The first electron miniband of a GaAs/AlGaAs superlattice with five layers in 17.2 nm

At zero in-plane momentum, an electron's envelope u(z) has H = −(d/dz) p (d/dz) + V, with p = (38.1/m) meV nm² for a relative mass m. These model layers repeat without end:

layer | material | d (nm) | V (meV) | m
1 | Al0.3Ga0.7As | 3.5 | 250 | 0.092
2 | GaAs | 4 | 0 | 0.067
3 | Al0.1Ga0.9As | 3.5 | 85 | 0.075
4 | Al0.3Ga0.7As | 1.2 | 250 | 0.092
5 | GaAs | 5 | 0 | 0.067

Enclose miniband 1 for all Bloch vectors, in meV.

All bounds are rounded outwards (lower ones down, upper ones up). Widths, gaps and percentages come from the printed bounds.

A free (Neumann) cut lets u jump, so it can only lower the levels. A hard (Dirichlet) one forces u = 0, and can only raise them. Neither leaves any dependence on the Bloch vector. Cutting all five interfaces leaves boxes with levels V + p(jπ/d)², from j = 0 if free and j = 1 if hard. Here p ≈ 414.13, 568.7, 508.0, 414.13, 568.7 and pπ²/d² ≈ 333.7, 350.8, 409.3, 2838, 224.5. Rounded outwards, the free levels start 0, 0 and the hard ones 225, 351.

Cutting through the middles of layers 1 and 4 leaves two wells.

between layers | lowest free levels ≥ | lowest hard levels ≤
1 and 4 | 65.2 | 81.7, 274.4
4 and 1 | 52.5, 236.6 | 105.5

Sorted, these put miniband 1 in [52.5, 81.7] and miniband 2 above 65.2, which doesn't separate them.

Each level is certified by a count. A layer's solution with end values u and w gives ⟨H − E⟩ = a(u² + w²) − 2buw, where q = √(|E − V|/p), a = pq cot qd and b = pq/sin qd (hyperbolic if E < V). Adding these forms gives an exact Schur complement, a cyclic matrix in which neighbouring interfaces couple by −b (the last by +b if u is antiperiodic). So the levels below E number Σ ⌊qd/π⌋, over layers with E > V, plus that matrix's negative pivots (Wittrick–Williams).

By Floquet theory the bottom of miniband 1 is the first periodic level. At E = 61.1, with p and q unrounded in the later columns:

layer | E − V | q | qd | a | b
1 | −188.9 | 0.6754 | 2.364 | 284.69 | 53.09
2 | 61.1 | 0.3278 | 1.311 | 49.51 | 192.86
3 | −23.9 | 0.2169 | 0.759 | 172.01 | 132.08
4 | −188.9 | 0.6754 | 0.810 | 417.55 | 310.04
5 | 61.1 | 0.3278 | 1.639 | −12.72 | 186.83

From the interface before layer 1, the diagonal is 271.97, 334.20, 221.52, 589.56, 404.83 and the corner entry −186.83. These rounded entries have pivots 272, 324, 107, 426, 1.5, of the same signs as the exact ones, so the count is 0 + 0 = 0 and the bottom is above 61.1.

The top of miniband 1 is the first antiperiodic level. At E = 68.1:

layer | E − V | q | qd | a | b
1 | −181.9 | 0.6627 | 2.320 | 279.82 | 54.49
2 | 68.1 | 0.3461 | 1.384 | 37.15 | 200.26
3 | −16.9 | 0.1824 | 0.638 | 164.34 | 135.73
4 | −181.9 | 0.6627 | 0.795 | 414.97 | 311.25
5 | 68.1 | 0.3461 | 1.730 | −31.65 | 199.32

From the interface before layer 1, the diagonal is 248.17, 316.97, 201.49, 579.31, 383.32 and the corner entry 199.32. These rounded entries have pivots 248, 305, 70.0, 316, −1.4, of the same signs as the exact ones, so the count is 0 + 1 = 1 and the top is below 68.1.

Bisecting on the same count gives the levels for each choice of cut:

cut at | bottom ≥ | top ≤ | excess over the last row's width | time
every interface | 0 | 225 | 3189% | –
every barrier | 52.5 | 81.7 | 327% | 95 ms
middle of layer 1 only | 61.17 | 68.02 | 0.15% | 34 ms on average
middle of layer 2 only | 53.9 | 71.9 | 163% | –
middle of layer 3 only | 55.7 | 75.1 | 184% | –
middle of layer 4 only | 54.9 | 75.7 | 204% | –
middle of layer 5 only | 59.7 | 72.6 | 89% | –
no cut | 61.18 | 68.02 | – | 37 ms

The free cut in layer 4 loses about 6.3 at the bottom. Adding γu² just after it and subtracting γu² just before it changes nothing in the uncut crystal, but makes the bound 59.28 at γ = 42, 61.18 at γ = 84 and 51.40 at γ = 170 meV nm. These γ are chosen from the uncut crystal's edge state, as about half, once and twice its p(du/dz)/u ≈ 84.0 there.

With no cut, the bottom is also at most 61.19 and the top at least 68.01, so the width lies in [6.82, 6.84]. Miniband 2 starts in [77.49, 77.50], so the gap above lies in [9.47, 9.49].